Weighted Anderson clusters for the spin-(3/2, 1, ½) Heisenberg diamond chain

Each cell n ∈ ℤ has spins aₙ, bₙ and cₙ of lengths 3/2, 1 and ½ (ħ = 1), and

H = Σₙ [aₙ·bₙ + aₙ·cₙ + bₙ·aₙ₊₁ + cₙ·aₙ₊₁ + bₙ·cₙ].

Bound the ground-state energy per cell, e, by sharing each coupling among its copies in a finite cluster, equally and then optimally.

Gaps come from the printed, rounded bounds.

If the translates of K add up to H, then e is at least K's lowest level. All bounds are verified and rounded outwards. On the consecutive sites a₁, b₁, c₁, a₂ (written a₁…a₂), equal shares give

K = a₁·b₁ + a₁·c₁ + b₁·a₂ + c₁·a₂ + b₁·c₁.

The sectors of K begin at −4 for total spin ½ (4 multiplets), −5.5 for 3/2 (6), −3 for 5/2 (5), 0.5 for 7/2 (3) and 5 for 9/2 (1). So e ≥ −5.5.

On b₁…b₃, equal shares give

K = (1/2) (a₂·b₂ + a₃·b₃ + b₁·a₂ + b₂·a₃ + c₁·a₂ + c₂·a₃ + b₁·c₁ + b₂·c₂) + a₂·c₂.

The lowest sectors of K begin at −5.5005 for total spin 0 (25 multiplets), −5.479 for 1 (64), −4.804 for 2 (77) and −3.773 for 3 (65). So e ≥ −5.501.

The lowest multiplet has ⟨a₂·b₂⟩ = −1.94 and ⟨a₃·b₃⟩ = −2.37; ⟨b₁·a₂⟩ = −1.61 and ⟨b₂·a₃⟩ = −1.93; ⟨c₁·a₂⟩ = 0.40 and ⟨c₂·a₃⟩ = −0.71; ⟨b₁·c₁⟩ = −1.00 and ⟨b₂·c₂⟩ = 0.48. To first order, moving part of a positive coupling to a copy with a higher mean raises the level, though the joint optimum need not follow this for every copy. Optimizing and rounding gives

K = 0.8 a₂·b₂ + 0.2 a₃·b₃ + a₂·c₂ + 0.4 b₁·a₂ + 0.6 b₂·a₃ + 0.4 c₁·a₂ + 0.6 c₂·a₃ + 0.1 b₁·c₁ + 0.9 b₂·c₂.

The lowest sectors of K begin at −5.129 for total spin 0, −5.382 for 1, −4.959 for 2 and −4.298 for 3. So e ≥ −5.382. This cluster's −5.380 in the table below uses the shares before rounding.

Matrix-product states of bond dimension χ give e ≤ −4.804 (χ = 2), −5.069 (χ = 4), −5.141 (χ = 8), −5.152 (χ = 16), −5.155 (χ = 32) and −5.156 (χ = 48). For 8 of the 14 clusters tried, picked by their results, the table has the lower bound with equal shares, that level's total spin, and the bound with optimized shares. A gap is the distance to −5.156 as a fraction of |e| ≈ 5.156.

cluster | spins | states | equal shares | total spin | gap | optimized | gap | time
a₁…a₂ | 4 | 96 | −5.5 | 3/2 | 6.7% | −5.5 | 6.7% | 0.01 s
b₁…c₂ | 5 | 144 | −5.5 | 3/2 | 6.7% | −5.5 | 6.7% | 0.02 s
a₁…c₂ | 6 | 576 | −5.5 | 0 | 6.7% | −5.5 | 6.7% | 0.02 s
c₁…c₃ | 7 | 1152 | −5.536 | ½ | 7.4% | −5.441 | 5.5% | 0.08 s
b₁…b₃ | 7 | 1728 | −5.501 | 0 | 6.7% | −5.380 | 4.3% | 0.1 s
a₁…a₃ | 7 | 2304 | −5.360 | 3/2 | 4.0% | −5.298 | 2.8% | 0.1 s
b₁…c₃ | 8 | 3456 | −5.360 | 3/2 | 4.0% | −5.298 | 2.8% | 0.1 s
a₁…c₃ | 9 | 13824 | −5.353 | 0 | 3.8% | −5.298 | 2.8% | 0.8 s

So −5.298 ≤ e ≤ −5.156. The lower bound comes from the row a₁…c₃, whose shares are listed below. Optimized, a₁…a₃ already beats the −5.353 of nine spins with equal shares. The cluster c₁…c₃, which cuts a₁·c₁, b₁·a₂, b₁·c₁ on the left and b₃·a₄, c₃·a₄ on the right, leaves an optimized gap of 0.285, which is 2.0 times the 0.142 of a₁…a₃, which cuts b₀·a₁, c₀·a₁ on the left and a₃·b₃, a₃·c₃ on the right.

On a₁…c₃, the rounded shares below, listed from left to right, prove e ≥ −5.298. At the optimum, some state of the lowest level gives all copies of a term one mean. The means are uncertified.

term | copies' means at equal shares | new shares | common mean at the optimum | trial state
aₙ·bₙ | −2.02, −1.82, −2.02 | 0.17, 0.66, 0.17 | −1.933 | −1.886
aₙ·cₙ | −1.01, −0.91, −1.01 | 0.17, 0.66, 0.17 | −0.966 | −0.943
bₙ·aₙ₊₁ | −1.95, −1.95 | 0.5, 0.5 | −1.933 | −1.885
cₙ·aₙ₊₁ | −0.97, −0.97 | 0.5, 0.5 | −0.966 | −0.942
bₙ·cₙ | 0.50, 0.50, 0.50 | 0.75, 0.07, 0.18 | 0.500 | 0.500

Periodic rings have the uncertified energies per cell −5.5000 for 2 cells (below [−5.298, −5.156]) and −5.2976 for 3 (inside).

With coupling J on bₙ·cₙ, the cluster b₁…b₃ has these rounded best shares. The upper bounds use χ ≤ 16.

J | equal-share bound | shares of aₙ·bₙ | bₙ·aₙ₊₁ | cₙ·aₙ₊₁ | bₙ·cₙ | e ≥ | e ≤
0.25 | −5.846 | 0.8, 0.2 | 0.4, 0.6 | 0.4, 0.6 | 0, 0.25 | −5.755 | −5.527
0.5 | −5.723 | 0.8, 0.2 | 0.4, 0.6 | 0.4, 0.6 | 0, 0.5 | −5.631 | −5.402
1.5 | −5.633 | 0.75, 0.25 | 0.5, 0.5 | 0.25, 0.75 | 0.25, 1.25 | −5.165 | −4.902
2 | −5.768 | 0.75, 0.25 | 0.5, 0.5 | 0.25, 0.75 | 0.25, 1.75 | −4.922 | −4.652